Ground state of 4 logarithmic charges on the interval (−2, 3) beside 3 fixed charges

4 classical unit charges move on the interval (−2, 3), with the pair energy −ln|x − x′|. Each also has the energy U(x) = −(1/2) ln|x + 2| − ln|x| − 2 ln|x − 3|, from a charge 1/2 fixed at −2, a charge 1 fixed at 0 and a charge 2 fixed at 3. Find the lowest energy E₀, and how many charges lie on each side of 0.

Bounds, including the cost of any other n, are rounded outwards (lower ones down, upper ones up). Gaps come from the printed bounds.

With the order fixed, and the number n of charges left of 0, every term is convex, so the energy lies above its tangent plane and a stationary point is that sector's minimum. Following Stieltjes, let y = Π(x − x_i). The force on x_i from the other mobile charges is y″/(2y′), and must equal U′ = −(1/2)/(x + 2) − 1/x − 2/(x − 3). So (x³ − x² − 6x)y″ + (7x² + 3x − 12)y′ vanishes at all 4 zeros of y, and is a multiple of y. The leading power fixes the factor as 40x + λ, with λ still free.

Moving 40xy to the left leaves a tridiagonal eigenvalue problem for λ:
1 ↦ −40x
x ↦ −33x² + 3x − 12
x² ↦ −24x³ + 4x² − 36x
x³ ↦ −13x⁴ + 3x³ − 72x²
x⁴ ↦ −120x³
The leading minors of λ minus this matrix, by the three-term recursion, are
λ
λ² − 3λ − 480
λ³ − 7λ² − 1656λ + 1920
λ⁴ − 10λ³ − 3363λ² + 12072λ + 823680
λ⁵ − 10λ⁴ − 4923λ³ + 22992λ² + 3407040λ − 2995200

The last has 5 real roots. Each gives a y with a different n, as isolating its zeros in interval arithmetic shows, so every sector is covered. Σx and E use the unrounded zeros.
λ | Σx | zeros | n | E, at least
−61.371 | −4.721 | −1.905, −1.524, −0.945, −0.348 | 4 | −8.5811
−27.19 | −2.092 | −1.877, −1.383, −0.64, 1.808 | 3 | −12.2630
0.875 | 0.067 | −1.837, −1.17, 1.013, 2.061 | 2 | −13.012248
30.564 | 2.351 | −1.751, 0.517, 1.363, 2.222 | 1 | −11.0696
67.122 | 5.163 | 0.292, 0.888, 1.631, 2.353 | 0 | −5.8220
Each sector attains its E, so −13.012248 ≤ E₀ ≤ −13.012247, with n = 2. Any other n costs at least 0.74 more. For n = 2, y ≈ x⁴ − 0.06730x³ − 5.006x² − 0.3272x + 4.488.

Cluster bounds, for comparison. Averaging over all subsets of m charges, E is 12/(m(m − 1)) times the mean energy of a subset in the weaker field tU, with t = (m − 1)/3. The same equation gives a subset's minimum. The last column is the gap per pair, relative to the unit coupling.
m | t | best positions | minimum | factor | lower bound | gap
2 | 1/3 | −1.732, 1.732 | −2.80316 | 6 | −16.819 | 63%
3 | 2/3 | −1.835, −0.933, 1.791 | −6.97940 | 2 | −13.959 | 16%